Interstitial ordering on the honeycomb lattice, with a hard core, V₆, V₇, V₈ and V₉

The infinite honeycomb lattice consists of the integer points (x, y) with x − y not divisible by 3, with metric R² = x² + xy + y². Each site has an occupation n = 0 or 1, and H = Σ V nᵢnⱼ, counting each pair once, with couplings labelled by symmetry class. No two particles may form a pair of class 1, 2, 3, 4 or 5. The particles model guest atoms in one gallery of prismatic sites, ignoring any lower symmetry of the host.

class | R² | example | pairs per site
1 | 1 | (1,0) to (0,1) | 3/2
2 | 3 | (2,0) to (0,1) | 3
3 | 4 | (−1,0) to (1,0) | 3/2
4 | 7 | (−2,0) to (0,1) | 3
5 | 9 | (−2,0) to (1,0) | 3
6 | 12 | (−2,0) to (0,2) | 3
7 | 13 | (4,0) to (0,1) | 3
8 | 16 | (−2,0) to (2,0) | 3/2
9 | 19 | (−2,0) to (1,2) | 3

Bound the least energy per site E₀ at each filling θ from 0 to close packing, for (V₆, V₇, V₈, V₉) = (10, 11, 5, 5), (20, −10, 19, 7), (8, 5, 4, 3) and (8, 3, 7, 7).

With spatial averages θ = ⟨n⟩ and P = ⟨nᵢnⱼ⟩, the energy per site is E = 3V₆P₆ + 3V₇P₇ + (3/2)V₈P₈ + 3V₉P₉. An inequality that holds in every state of a small cluster can be averaged over all the cluster's symmetry images. That makes it a linear constraint on these moments in any configuration, periodic or not. Below, a, b, c, … are the values on a cluster's sites, in order, and brackets give the classes of their pairs. Coexisting domains of two structures attain the chord between their points (θ, E). Kanamori's method proves a chord to be E₀ by writing E minus the chord as a sum of nonnegative terms.

For (10, 11, 5, 5), E = 30P₆ + 33P₇ + (15/2)P₈ + 15P₉. A search of periodic cells suggests these structures, with moments (θ, P₆, P₇, P₈, P₉):
I: the empty lattice; (0, 0, 0, 0, 0); E = 0
II: particles only where 4x − y ≡ 1 mod 21 (14-site √7×√7 cell); (1/14, 0, 0, 0, 0); E = 0
III: particles only at (0,1), with periods (2,2), (−2,4) (8-site 2×2 cell); (1/8, 1/8, 0, 0, 0); E = 15/4

Chord I–II is exact, as E = 30P₆ + 33P₇ + (15/2)P₈ + 15P₉ ≥ 0.
On the 4-site cluster a (1,0), b (2,0), c (4,0), d (0,4) [ab, ac, bc excluded; bd in class 6; ad in 7; cd in 8], the integer N = a+b+c−d has ⟨N⟩ = 2θ and ⟨N²⟩ = 4θ − 2P₆ − 2P₇ − 2P₈, so N(N−1) ≥ 0 gives L₁ = θ − P₆ − P₇ − P₈ ≥ 0.
On the 13-site cluster a (2,−2), b (3,−2), c (0,−1), d (1,−1), e (3,−1), f (−1,0), g (1,0), k (2,0), l (−1,1), m (0,1), o (2,1), p (0,2), r (1,2) [66 pairs excluded; ap, bf, br, co, el, fr in 6; ar, bl, bp, cr, ef, fo in 7], N = a+b+c+d+e+f+g+k+l+m+o+p+r has ⟨N⟩ = 13θ and ⟨N²⟩ = 13θ + 12P₆ + 12P₇, so (N−1)(N−2) ≥ 0 gives L₂ = 1 − 13θ + 6P₆ + 6P₇ ≥ 0.
On a (2,−2), b (0,−1), c (1,−1), d (3,−1), e (−1,0), f (1,0), g (2,0), k (−1,1), l (0,1), m (2,1), o (−2,2), p (0,2), r (1,2), s (−1,3) [75 pairs excluded; ap, bm, cs, dk, er, go in 6; ar, br, bs, de, em, mo in 7; ao, ds in 8; as, do in 9], N = a+b+c+d+e+f+g+k+l+m+o+p+r+s has ⟨N⟩ = 14θ and ⟨N²⟩ = 14θ + 12P₆ + 12P₇ + 4P₈ + 4P₉, so (N−1)(N−2) ≥ 0 gives L₃ = 1 − 14θ + 6P₆ + 6P₇ + 2P₈ + 2P₉ ≥ 0.
Chord II–III is not proved: E − (70θ − 41/8) = (3/4)L₁ + L₂ + (33/8)L₃ + 3P₇ + (27/4)P₉ ≥ 0 falls 1/8 short, at moments (1/10, 1/20, 0, 1/20, 0) for which no structure was found.
On a (−1,−2), b (1,0), c (2,0), d (0,1) [bc, bd, cd excluded; ab in 6; ad in 7; ac in 9], N = b+c+d−a has ⟨N⟩ = 2θ and ⟨N²⟩ = 4θ − 2P₆ − 2P₇ − 2P₉, so N(N−1) ≥ 0 gives L₄ = θ − P₆ − P₇ − P₉ ≥ 0.
Also 1/8 − θ = (1/2)L₁ + (1/8)L₃ + (1/4)L₄ + (1/4)P₈, so III is close-packed.

A linear program at fixed θ also bounds E₀, starting from the range that the one-site moment leaves each term alone (Fréchet's inequalities). The table gives its bound at the θ of II and III as larger clusters are admitted, and the worst gap there, relative to |E| = 15/4 of III.

θ | 1/14 | 1/8 | gap
each term alone (Fréchet) | 0 | 0 | 100%
plus L on ≤ 4 sites | 0 | 0 | 100%
plus L on ≤ 13 sites | 0 | 25/8 | 17%
plus L on ≤ 14 sites | 0 | 15/4 | 0

For (20, −10, 19, 7), E = 60P₆ − 30P₇ + (57/2)P₈ + 21P₉. The candidates are:
I: θ = 0, E = 0
IV: particles only where 2x + 7y ≡ 1, 14 mod 36 (24-site cell); (1/12, 0, 1/24, 0, 0); E = −5/4
V: particles only at (−1,−2), (4,0), (0,1), (3,4), (−3,5), with periods (9,0), (0,9) (54-site 3√3×3√3 cell); (5/54, 1/54, 1/27, 0, 0); E = 0
VI: particles only at (2,−3), (−8,0), (4,0), (0,1), (−6,2), (3,4), with periods (5,5), (9,−9) (60-site cell); (1/10, 1/30, 1/30, 0, 1/90); E = 37/30
VII: particles only at (−1,−2), (4,0), (0,1), (−4,3), (2,4), (−2,5), with periods (−6,9), (7,4) (58-site cell); (3/29, 1/29, 5/174, 1/87, 2/87); E = 117/58
VIII: particles only at (−1,−2), (4,−1), (−5,0), (0,1), (6,1), (2,4), with periods (8,−4), (1,10) (56-site cell); (3/28, 1/21, 1/42, 0, 1/28); E = 81/28
III: θ = 1/8, E = 15/2

On a (0,−2), b (1,−1), c (1,0), d (2,0), e (−3,1), f (−3,2), g (0,2), k (1,2), add these lines, whose means follow the arrows:
  2f + e → 3θ
  −be − 2cf → −3P₆
  −(ce + eg) − 2(af + bf) → −6P₇
  −2fk → −2P₈
  2ak − (de + ek) → 0, in a further class 10, with R² = 21
Over 24 allowed states the least sum is 0, so L₅ = 3θ − 3P₆ − 6P₇ − 2P₈ ≥ 0.
Chord I–IV is exact, as E + 15θ = 5L₅ + 75P₆ + (77/2)P₈ + 21P₉ ≥ 0.
On a (0,−1), b (1,−1), c (3,−1), d (4,−1), e (−1,0), f (1,0), g (2,0), k (4,0), l (−1,1), m (0,1), o (2,1), p (3,1), r (0,2), s (1,2), t (−1,3), u (1,3), add:
  e + k − 2(b + c + f + g + l + m + o + p + r + s + t + u) → −22θ
  2(bp + bt + cl + cu + lu + pt) − (es + kr) → 10P₆
  −(bk + ce + eo + km) → −4P₇
  2(bu + ct + lp) − 2ad → 4P₈
  2(au + dt) − (ak + de + ep + kl) → 0, in class 10
Over 60 allowed states the least sum is −2, so L₆ = 1 − 11θ + 5P₆ − 2P₇ + 2P₈ ≥ 0.
Chord IV–V is exact, as E − (135θ − 25/2) = (5/6)L₅ + (25/2)L₆ + (31/6)P₈ + 21P₉ ≥ 0.
On a (2,−3), b (0,−2), c (2,−2), d (3,−2), e (0,−1), f (1,−1), g (3,−1), k (4,−1), l (−1,0), m (1,0), o (2,0), p (−1,1), r (0,1), s (2,1), t (3,1), u (−2,2), v (0,2), w (1,2), β (−1,3), add:
  −3(a + b + k + t + u + β) − 6(c + e + f + g + m + o + p + r + s + v) → −78θ
  6(cv + es + gp) + 3(ar + bo + ft + fβ + kr + ou) − 2(dl + dw + lw) → 30P₆
  3(ap + bg + ct + eβ + kv + su) → 18P₇
  3(as + bv + cu + ek + gβ + pt) → 18P₈
  3(av + bs + cβ + et + gu + kp) → 18P₉
  3(at + au + bk + bβ + kβ + tu) − 3(aw + bw + du + dβ + kl + lt) → 0, in class 10
Over 98 allowed states the least sum is −6, so L₇ = 1 − 13θ + 5P₆ + 3P₇ + 3P₈ + 3P₉ ≥ 0.
Chord V–VI is exact, as E − ((333/2)θ − 185/12) = (205/36)L₅ + (101/12)L₆ + 7L₇ + (37/18)P₈ ≥ 0.
Chord VI–VII is not proved: E − ((682/3)θ − 2395/108) = (6269/756)L₃ + (8363/378)L₄ + (778/63)L₅ + (136/27)L₆ + (1672/189)L₇ ≥ 0 falls 73/108 short.
Chord VII–VIII is not proved: E − (237θ − 93/4) = (39/4)L₃ + (51/2)L₄ + (27/2)L₅ + (9/2)L₆ + 9L₇ ≥ 0 falls 3/4 short.
Chord VIII–III is not proved: E − (258θ − 307/12) = (155/12)L₃ + (197/6)L₄ + 16L₅ + (10/3)L₆ + (28/3)L₇ ≥ 0 falls 5/6 short, at moments (1/9, 1/18, 1/36, 0, 1/36) for which no structure was found.
So at chemical potential μ the ground state has θ = 1/12 for −15 < μ < 135 and θ = 5/54 for 135 < μ < 333/2. This leaves out the structures next to an unproved chord. At θ = 1/8 the linear program's bound, with Fréchet's inequalities always kept, drops from 15/2 to 1355/208 without L₃ and 91/16 without L₄. No other single L matters there.

For (8, 5, 4, 3), E = 24P₆ + 15P₇ + 6P₈ + 9P₉. The candidates are:
I: θ = 0, E = 0
II: θ = 1/14, E = 0
IX: particles only where 4x − y ≡ 1, 17 mod 33 (22-site cell); (1/11, 0, 1/33, 1/33, 1/66); E = 17/22
VII: θ = 3/29, E = 89/58
III: θ = 1/8, E = 3

Chord I–II is exact, as E = 24P₆ + 15P₇ + 6P₈ + 9P₉ ≥ 0.
On a (2,−2), b (3,−2), c (0,−1), d (1,−1), e (3,−1), f (4,−1), g (−1,0), k (1,0), l (2,0), m (4,0), o (−1,1), p (0,1), r (2,1), s (3,1), t (0,2), u (1,2), v (−1,3), w (1,3), add:
  −(a + b + d + e + k + l + o + p + r + s + t + u + v + w) → −14θ
  at + bu + ds + dv + eo + ew + ow + sv → 8P₆
  as + au + bo + bt → 4P₇
  dw + ev + os → 3P₈
  av + bw + gw + mv → 4P₉
  aw + bv − (cm + fg) → 0, in class 10
Over 80 allowed states the least sum is −1, so L₈ = 1 − 14θ + 8P₆ + 4P₇ + 3P₈ + 4P₉ ≥ 0.
Chord II–IX is not proved: E − ((119/3)θ − 395/138) = (28/69)L₂ + (63/46)L₃ + (25/23)L₈ + (107/23)P₆ + (44/23)P₉ ≥ 0 falls 2/69 short, at moments (2/23, 0, 1/46, 1/23, 0) for which no structure was found.
On a (0,−1), b (1,−1), c (3,−1), d (4,−1), e (−1,0), f (1,0), g (2,0), k (4,0), l (−1,1), m (0,1), o (2,1), p (3,1), r (−2,2), s (0,2), t (1,2), u (3,2), add:
  −(b + c + f + g + l + m + o + p + r + s + t + u) → −12θ
  bp + cl + fu + gr → 4P₆
  mu + or → 2P₇
  lp − ad → 0, in class 8
  bu + cr → 2P₉
  lu + pr − (ak + de) → 0, in class 10
  ru − ek → 0, in a further class 11, with R² = 25
Over 51 allowed states the least sum is −1, so L₉ = 1 − 12θ + 4P₆ + 2P₇ + 2P₉ ≥ 0.
On a (2,−3), b (0,−2), c (2,−2), d (3,−2), e (0,−1), f (1,−1), g (3,−1), k (4,−1), l (−1,0), m (1,0), o (2,0), p (4,0), r (−1,1), s (0,1), t (2,1), u (3,1), v (−2,2), w (0,2), β (1,2), γ (−2,3), ζ (−1,3), η (1,3), add:
  −2(c + d + e + f + l) − 3(k + u + v + ζ) − 5(g + m + o + r + s + t + w + β) → −62θ
  5gr + 3(ks + ov + uζ) + 2(cw + dβ + et + lβ) → 22P₆
  3(kw + tv) + 2(cβ + dr + dw + eβ + gl + lt) − 3(fp + fγ) → 12P₇
  3(gζ + ru) − 3fη → 3P₈
  3(gv + kr + pζ + uγ) → 12P₉
  3(kζ + uv) − 3(cγ + ep) → 0, in class 10
  3pγ + kv − 2(aζ + bu) → 0, in a further class 12, with R² = 27
Over 187 allowed states the least sum is −5, so L₁₀ = 5 − 62θ + 22P₆ + 12P₇ + 3P₈ + 12P₉ ≥ 0.
Chord IX–VII is exact, as E − ((243/4)θ − 19/4) = (29/16)L₃ + (5/8)L₆ + (7/16)L₉ + (3/8)L₁₀ ≥ 0.
Chord VII–III is not proved: E − (68θ − 50/9) = (29/18)L₃ + (5/3)L₄ + (2/9)L₆ + (67/18)L₉ + (7/3)P₈ ≥ 0 falls 1/18 short, at moments (1/9, 1/18, 1/36, 0, 1/36) for which no structure was found.
At θ = 1/8 the linear program's bound drops from 3 to 23/8 without L₄. No other single L matters there.

For (8, 3, 7, 7), E = 24P₆ + 9P₇ + (21/2)P₈ + 21P₉. The candidates are:
I: θ = 0, E = 0
II: θ = 1/14, E = 0
IV: θ = 1/12, E = 3/8
V: θ = 5/54, E = 7/9
III: θ = 1/8, E = 3

Chord I–II is exact, as E = 24P₆ + 9P₇ + (21/2)P₈ + 21P₉ ≥ 0.
Chord II–IV is exact, as E − ((63/2)θ − 9/4) = (9/4)L₈ + 6P₆ + (15/4)P₈ + 12P₉ ≥ 0.
Chord IV–V is exact, as E − ((87/2)θ − 13/4) = (2/3)L₆ + (31/12)L₈ + (17/12)P₈ + (32/3)P₉ ≥ 0.
On a (2,−3), b (0,−2), c (2,−2), d (3,−2), e (0,−1), f (1,−1), g (3,−1), k (4,−1), l (−2,0), m (−1,0), o (1,0), p (2,0), r (−1,1), s (0,1), t (2,1), u (3,1), v (−3,2), w (−2,2), β (0,2), γ (1,2), ζ (−2,3), η (−1,3), κ (1,3), ξ (−1,4), add:
  −(a + k + v + ξ) − 2(e + m + t + γ) − 3(c + g + w + η) − 4(f + o + p + r + s + β) → −48θ
  3(cβ + fη + gr + pw) + as + ks + ov + oξ → 16P₆
  ar + cγ + eη + fv + gm + kβ + pξ + tw − (bg + cu + lη + wκ) → 4P₇
  2(cw + gη) → 4P₈
  4(cη + gw) + aβ + fξ + kr + pv → 12P₉
  aw + bη + cv + cκ + gl + gξ + kη + uw − (aγ + bγ + eκ + eξ + km + lt + mu + tv) → 0, in class 10
  av + kξ − 2dζ → 0, in class 11
  aη + cξ + gv + kw − 2(bu + lκ) → 0, in class 12
Over 291 allowed states the least sum is −4, so L₁₁ = 1 − 12θ + 4P₆ + P₇ + P₈ + 3P₉ ≥ 0.
Chord V–III is exact, as E − ((480/7)θ − 39/7) = (12/7)L₇ + (27/7)L₁₁ + (3/2)P₈ + (30/7)P₉ ≥ 0.
So θ = 1/14 for 0 < μ < 63/2, θ = 1/12 for 63/2 < μ < 87/2 and θ = 5/54 for 87/2 < μ < 480/7.

The searches whose results were kept took 3 s.